LiH³⁺ at a bond length of 0.4 in a spheroidal cavity and in an electric field: a lower bound from the local energy, built term by term

An electron moves around two fixed nuclei on the z axis: A, of charge 3, at z = −0.2, and B, of charge 1, at z = 0.2. Its distances are a from A and b from B. An electric field of −15 is parallel to z. A hard wall confines it to a + b ≤ 0.8. E is the ground-state energy. In atomic units, without the constant Coulomb energy between A and B,
  H = −∇²/2 + V, with V = −3/a − 1/b − 15z.
A large variational calculation gives E ≈ 17.9270 (computed). The task is to prove a lower bound without a basis set.

Use the prolate spheroidal coordinates λ = 5(a + b)/2 and μ = 5(a − b)/2, and let p = λ² − μ², so that 1 ≤ λ ≤ 2, −1 ≤ μ ≤ 1 and V = −20λ/p + 10μ/p − 3λμ. The lowest state is unique and has no nodes, so it is a function of λ and μ. With Δ = ∇²,
  |∇λ|² = 25(λ² − 1)/p, |∇μ|² = 25(1 − μ²)/p, ∇λ·∇μ = 0, Δλ = 50λ/p, Δμ = −50μ/p.

The local energy of φ = exp(−S) is
  W = Hφ/φ = V + ΔS/2 − |∇S|²/2.
For any state ψ of this form, integration by parts gives ⟨ψ|H − W|ψ⟩ = ∫|∇ψ − ψ∇φ/φ|²/2 ≥ 0, so E ≥ inf W (Barta's inequality). Here S must be finite inside the region. It may have cusps, but no kink across a surface, which would add a delta function to W. W is concave in the coefficients of S, so optimizing them is a convex problem with one constraint for each configuration, and only a few constraints are active. Adding a multiple of f to S changes W at the rate Δf/2 − ∇S·∇f. It can raise the best bound by at most its coefficient times the sum of these rates, weighted by the active constraints' Lagrange multipliers. Limits are for ε → 0⁺. Where W diverges, the constraint is that its leading coefficient is not negative, and the rates are those of that coefficient. The rates use the printed coefficients. Multipliers and optimized values are only computed. The multipliers add up to 1, apart from those where W diverges, and negligible ones are left out. “Proved” means that W ≥ the bound, with its denominators cleared, was verified rigorously for all configurations by Bernstein subdivision. Proved bounds are rounded down, and the gaps and their percentages come from the bounds and E as printed.

Start with S = αλ + βμ + γ ln(2 − λ), for which
  W = −25β²(1 − μ²)/(2p) + 5(5α − 4)λ/p + 5(2 − 5β)μ/p − 3λμ − 25γλ/(p(2 − λ)) − 25γ(λ² − 1)/(2p(2 − λ)²) − 25(α − γ/(2 − λ))²(λ² − 1)/(2p).
With γ = −1, β = 0.07 and α = 0.4, E ≥ 13 is proved, which leaves a gap of 4.9 to the computed E.
At the optimum, the active constraints are:
  (1) λ = 1.304, μ = −0.07 (0.25 from A): multiplier 1
  (2) λ = 2 − ε, μ = 1 (at the wall, on the axis, 0.20 from B): ε²W → −25γ²/2 − 25γ/2, multiplier 0.85

Each new term comes from a scan of simple ones, with constants sized from the variational wave function. Every candidate in turn is added, with all the coefficients roughly optimized, and one is picked by how much of the gap it closes, with a penalty for a long Δf. The other candidates shown are sampled afterwards, favouring those that gain, but leaving out any that beat it or nearly tie. Pairs of the candidates shown are tried too, though some may be skipped. A pair is kept only if it looks clearly better than those tried that include the term picked and have no tiny coefficient. The search also tries dropping a term that it added earlier, or changing any constant in it. These tries are reported only when they are adopted.

Round 1. About 55 candidates are tried for a term δf, including these:
  f = μ²/(3 + λ), Δf = (50(1 − 3μ²)/(3 + λ) − 50λμ²/(3 + λ)² + 50μ²(λ² − 1)/(3 + λ)³)/p.
  f = μ⁴/λ, Δf = 50(6μ²/λ − μ⁴/λ³ − 10μ⁴/λ)/p.
  f = μ/λ², Δf = −150μ/(λ⁴p).
  f = ln(4 − μ), Δf = (50μ/(4 − μ) − 25(1 − μ²)/(4 − μ)²)/p.
  f = μ²/λ, Δf = 50(1/λ − μ²/λ³ − 3μ²/λ)/p.
  f = ln(1 + λ²μ²), Δf = −50(λ²μ² − 1)/(1 + λ²μ²)².
One more from the sample is left out, because its weighted sum of rates is unreliable.
With all the coefficients optimized again:
  f | rates at (1), (2) | weighted sum | best δ | bound
  μ²/(3 + λ) | 3.4, 0 | 3.4 | 0.59 | 14.9
  μ⁴/λ | 0.33, 0 | 0.33 | no gain (meaning under about 1% of what is left to gain)
  μ/λ² | −0.73, 0 | −0.73 | no gain
  ln(4 − μ) | −0.44, 0 | −0.44 | −6.0 | 15.6
  μ²/λ | 11, 0 | 11 | 0.12 | 14.2
  ln(1 + λ²μ²) | 24, 0 | 24 | 0.098 | 14.6
Keep ln(4 − μ), so that S = αλ + βμ + γ ln(2 − λ) + δ ln(4 − μ).
With δ = −6, γ = −1, β = −1.34 and α = 0.38, E ≥ 15.6 is proved, which leaves a gap of 2.3.
At the optimum, the active constraints are:
  (1) λ = 1.377, μ = 0.41 (0.19 from B): multiplier 0.64
  (2) λ = 1.219, μ = −0.68 (0.11 from A): multiplier 0.36
  (3) λ = 2 − ε, μ = 1 (at the wall, on the axis, 0.20 from B): ε²W → −25γ²/2 − 25γ/2, multiplier 1

Round 2. About 55 candidates are tried for a term ηf, including these:
  f = 1/λ, Δf = −50/(λ³p).
  f = μ²/λ², Δf = 50(1/λ² − 3μ²/λ⁴ − 2μ²/λ²)/p.
  f = μ/λ, Δf = −50(μ/λ³ + μ/λ)/p.
  f = λ², Δf = 50(3λ² − 1)/p.
  f = ln(λ), Δf = 25(1/λ² + 1)/p.
With all the coefficients optimized again:
  f | rates at (1), (2), (3) | weighted sum | best η | bound
  1/λ | 8.0, −0.22, 0 | 5.0 | 0.11 | 16.05
  μ²/λ² | 4.6, −4.7, 0 | 1.3 | no gain
  μ/λ | −3.9, 14, 0 | 2.5 | 0.092 | 15.75
  λ² | −3.0, 36, 0 | 11 | 0.10 | 16.48
  ln(λ) | −7.6, 4.3, 0 | −3.3 | −0.23 | 16.16
Keep λ², so that S = αλ + βμ + γ ln(2 − λ) + δ ln(4 − μ) + ηλ².
With η = 0.1, δ = −5.7, γ = −1, β = −1.26 and α = 0.142, E ≥ 16.46 is proved, which leaves a gap of 1.5.
At the optimum, the active constraints are:
  (1) λ = 1.471, μ = 0.47 (0.20 from B): multiplier 0.71
  (2) λ = 1, μ = −0.6 (between A and B, 0.080 from A): multiplier 0.29
  (3) λ = 2 − ε, μ = 0 (at the wall, in the midplane): ε²W → −75γ²/8 − 75γ/8, multiplier 0.95
Constraint (2) lies on λ = 1, where
  W = −3μ + 5(5α − 5γ + 10η − 4)/(1 − μ²) + 5(2 − 5β)μ/(1 − μ²) + 25δμ/((1 − μ²)(4 − μ)) − 25δ/(2(4 − μ)²) − 25(β − δ/(4 − μ))²/2.

Round 3. About 50 candidates are tried for a term ζf, including these:
  f = μ⁴, Δf = 100(3μ² − 5μ⁴)/p.
  f = μ⁴/λ², Δf = 150(2μ²/λ² − μ⁴/λ⁴ − 3μ⁴/λ²)/p.
  f = ln(2 − μ²), Δf = (50(3μ² − 1)/(2 − μ²) + 100(μ⁴ − μ²)/(2 − μ²)²)/p.
  f = μ³/λ, Δf = 50(3μ/λ − μ³/λ³ − 6μ³/λ)/p.
  f = μ/(1 + λ), Δf = (−50μ/(1 + λ) − 50λμ/(1 + λ)² + 50μ(λ² − 1)/(1 + λ)³)/p.
With all the coefficients optimized again:
  f | rates at (1), (2), (3) | weighted sum | best ζ | bound
  μ⁴ | 9.3, 33, 0 | 16 | 0.0078 | 16.58
  μ⁴/λ² | 5.3, 23, 0 | 10 | 0.0051 | 16.53
  ln(2 − μ²) | −2.0, −4.4, 0 | −2.7 | −0.022 | 16.53
  μ³/λ | 6.5, −11, 0 | 1.4 | no gain
  μ/(1 + λ) | −2.2, 18, 0 | 3.7 | 0.37 | 17.70
Keep μ/(1 + λ), so that S = αλ + βμ + γ ln(2 − λ) + δ ln(4 − μ) + ηλ² + ζμ/(1 + λ).
With ζ = 0.37, η = 0.16, δ = −7.1, γ = −0.999, β = −1.761 and α = −0.0091, E ≥ 17.69 is proved, which leaves a gap of 0.24.
At the optimum, the active constraints are:
  (1) λ = 1.182, μ = −0.47 (0.14 from A): multiplier 0.6
  (2) λ = 1.493, μ = 0.53 (0.19 from B): multiplier 0.3
  (3) λ = 1, μ = 0.66 (between A and B, 0.068 from B): multiplier 0.07
  (4) λ = 1.84, μ = −1 (on the axis, 0.17 from A): multiplier 0.03
Constraint (4) lies on μ = −1, where
  W = 25η + 3λ + 25ζ/((1 + λ)(λ² − 1)) + 25ζλ/((1 + λ)²(λ² − 1)) − 25ζ/(1 + λ)³ − 25γλ/((2 − λ)(λ² − 1)) − 25γ/(2(2 − λ)²) + 5(5β − δ − 2)/(λ² − 1) + 5(5α − 4)λ/(λ² − 1) + 50ηλ²/(λ² − 1) − 25(α + 2ηλ + ζ/(1 + λ)² − γ/(2 − λ))²/2.

Round 4. About 45 candidates are tried for a term κf, including these:
  f = μ/λ².
  f = μ⁴/λ².
  f = ln(0.5 + λ − μ), Δf = (50(λ + μ)/(0.5 + λ − μ) + 25(μ² − λ²)/(0.5 + λ − μ)²)/p.
  f = μ⁴/λ.
With all the coefficients optimized again:
  f | rates at (1), (2), (3), (4) | weighted sum | best κ | bound
  μ/λ² | 7.6, 6.2, −100, −52 | −2.1 | −0.0085 | 17.714
  μ⁴/λ² | 13, 5.7, −0.89, 43 | 11 | 0.0057 | 17.739
  ln(0.5 + λ − μ) | −2.07, −11.3, 86.2, −49.9 | −0.095 | no gain
  μ⁴/λ | 15, 7.1, 7.5, 26 | 12 | 0.0055 | 17.754
Keep μ⁴/λ, so that S = αλ + βμ + γ ln(2 − λ) + δ ln(4 − μ) + ηλ² + ζμ/(1 + λ) + κμ⁴/λ.
With κ = 0.0055, ζ = 0.365, η = 0.16, δ = −7.07, γ = −0.9994, β = −1.753 and α = −0.0091, E ≥ 17.751 is proved, which leaves a gap of 0.18.

So far, S = −0.0091λ − 1.753μ − 0.9994 ln(2 − λ) − 7.07 ln(4 − μ) + 0.16λ² + 0.365μ/(1 + λ) + 0.0055μ⁴/λ
gives E ≥ 17.751. The gap is 3.6% of the first one. Optimized, all the terms give 17.754, and leaving out one that was added earlier would give:
  without ln(4 − μ): 14.3
  without λ²: 15.8
  without μ/(1 + λ): 16.55

The search went further. Those steps are left out, as each gained little or was not proved, but they did lead to a better bound. The best one proved is E ≥ 17.761, which leaves a gap of 0.17, and comes from
  S = −0.003λ − 1.7463μ − 0.9994 ln(2 − λ) − 7.01 ln(4 − μ) + 0.159λ² + 0.39μ/(1 + λ) + 0.004μ⁴/λ + 0.02/(1 + λ + μ).